Consistent marginals for the spin-½ Heisenberg J₁–J₂–J₃ chain

Each site n ∈ ℤ has a spin Sₙ of length ½ (ħ = 1), and

H = Σₙ [Sₙ·Sₙ₊₁ + Sₙ·Sₙ₊₂ + 1.5 Sₙ·Sₙ₊₃].

Bound the ground-state energy per site, e, by requiring a cluster's density matrix to look translation invariant.

Gaps and percentages come from the printed, rounded numbers, unless stated otherwise.

On S₁…S₆, sharing each term equally among its copies gives

K = (1/5) (S₁·S₂ + S₂·S₃ + S₃·S₄ + S₄·S₅ + S₅·S₆) + (1/4) (S₁·S₃ + S₂·S₄ + S₃·S₅ + S₄·S₆) + (1/2) (S₁·S₄ + S₂·S₅ + S₃·S₆),

whose translates add up to H. The sectors of K begin at −1.15945 for total spin 0 (5 multiplets), −0.718 for 1 (9), −0.063 for 2 (5) and 0.875 for 3 (1). So e ≥ −1.1595 (bounds are verified and rounded outwards). Averaged over translations, the true state has the same reduced density matrix (marginal) on S₁…S₅ and S₂…S₆, and minimizing ⟨K⟩ under that condition raises the bound to −1.125. To see what matters, each row below requires one more operator to have the same mean on all its copies in the cluster. Each was picked for its gain and simplicity, from up to 13 tried at that step.

operator | copies' means in the previous optimal density matrix | e ≥ | part of the full gain so far
Sₙ·Sₙ₊₁ | −0.06, −0.05, 0.14, −0.05, −0.06 | −1.125 | 100%

The multipliers of these conditions add terms that cancel between translates. Rounded, they give the certificate

K′ = 0.5 S₂·S₃ + 0.5 S₄·S₅ + 0.5 S₂·S₄ + 0.5 S₃·S₅ + 0.5 S₁·S₄ + 0.5 S₂·S₅ + 0.5 S₃·S₆.

The sectors of K′ begin at −1.125 for total spin 0, −1.101 for 1, −0.308 for 2 and 0.875 for 3. So e ≥ −1.125.

On S₁…S₇, equal shares give −0.975, and equal marginals on S₁…S₆ and S₂…S₇ give −0.790.

operator | copies' means in the previous optimal density matrix | e ≥ | part of the full gain so far | lost if only this row is dropped (from unrounded values)
Sₙ·Sₙ₊₃ | −0.47, −0.71, −0.71, −0.47 | −0.889 | 46% | 79%
Sₙ·Sₙ₊₁ | 0.14, −0.44, 0.12, 0.12, −0.44, 0.14 | −0.832 | 77% | 26%
Sₙ·Sₙ₊₂ | −0.19, −0.09, −0.27, −0.09, −0.19 | −0.795 | 97% | 21%
(Sₙ·Sₙ₊₁)(Sₙ₊₂·Sₙ₊₃) | 0.024, −0.007, −0.007, 0.024 | −0.793 | 98% | 1%

Rounded, the multipliers of these conditions give

K″ = 0.2 S₁·S₂ + 0.02 S₂·S₃ + 0.28 S₃·S₄ + 0.28 S₄·S₅ + 0.02 S₅·S₆ + 0.2 S₆·S₇ + 0.14 S₁·S₃ + 0.36 S₂·S₄ + 0.36 S₄·S₆ + 0.14 S₅·S₇ + 0.72 S₁·S₄ + 0.03 S₂·S₅ + 0.03 S₃·S₆ + 0.72 S₄·S₇ + 0.04 (S₁·S₂)(S₃·S₄) − 0.04 (S₂·S₃)(S₄·S₅) − 0.04 (S₃·S₄)(S₅·S₆) + 0.04 (S₄·S₅)(S₆·S₇).

The sectors of K″ begin at −0.800 for total spin ½, −0.793 for 3/2, −0.770 for 5/2 and 0.875 for 7/2. So e ≥ −0.800. The last row's −0.793 uses the multipliers before rounding, and the full −0.790 uses all the conditions, in separate certificates.

Matrix-product states of bond dimension χ give e ≤ −0.514 (χ = 2), −0.630 (χ = 4), −0.675 (χ = 8), −0.690 (χ = 16) and −0.704 (χ = 32). The best product state found has −0.431, so the correlation energy is about 0.273. The table's three lower bounds impose no condition, equal means for the terms of H, and equal marginals. The gap from the third to −0.704 is given relative to the correlation energy.

cluster | states | no condition | terms of H | marginals | gap | time
S₁…S₄ | 16 | −1.396 | −1.125 | −1.125 | 154% | 0.3 s
S₁…S₅ | 32 | −1.137 | −1.125 | −1.125 | 154% | 0.04 s
S₁…S₆ | 64 | −1.1595 | −1.125 | −1.125 | 154% | 0.06 s
S₁…S₇ | 128 | −0.975 | −0.795 | −0.790 | 32% | 0.08 s
S₁…S₈ | 256 | −0.920 | −0.792 | −0.788 | 31% | 0.1 s
S₁…S₉ | 512 | −0.856 | −0.788 | −0.784 | 29% | 0.3 s
S₁…S₁₀ | 1024 | −0.853 | −0.778 | −0.767 | 23% | 3 s

Hence −0.767 ≤ e ≤ −0.704. The lower bound comes from the marginals on S₁…S₁₀, by a separate certificate that is not printed. On S₁…S₁₀, operators outside H close 15% of the gap left at −0.778.

uncertified mean | optimum on 6 spins | on 10 | trial state
Sₙ·Sₙ₊₁ | 0.000 | −0.012 | 0.045
Sₙ·Sₙ₊₂ | 0.000 | −0.026 | −0.167
Sₙ·Sₙ₊₃ | −0.750 | −0.486 | −0.388

The optimum has entropy under 0.01 bits on S₁…S₆ but 1.00 on S₁…S₅, a drop that no translation-invariant state can have. On S₁…S₁₀ the drop is 1.0 bits.

With coefficient g on O = Sₙ·Sₙ₊₃, equal marginals within S₁…S₈ and freshly optimized trial states with χ ≤ 16 give:

g | e ≥ | e ≤ | product state | gap | ⟨O⟩ at the optimum | in the trial state
0.375 | −0.507 | −0.461 | −0.250 | 22% | 0.020 | 0.026
0.75 | −0.505 | −0.476 | −0.287 | 15% | −0.210 | −0.135
1.5 | −0.788 | −0.690 | −0.431 | 38% | −0.462 | −0.391
2.25 | −1.147 | −0.998 | −0.601 | 38% | −0.488 | −0.422
3 | −1.516 | −1.318 | −0.780 | 37% | −0.494 | −0.428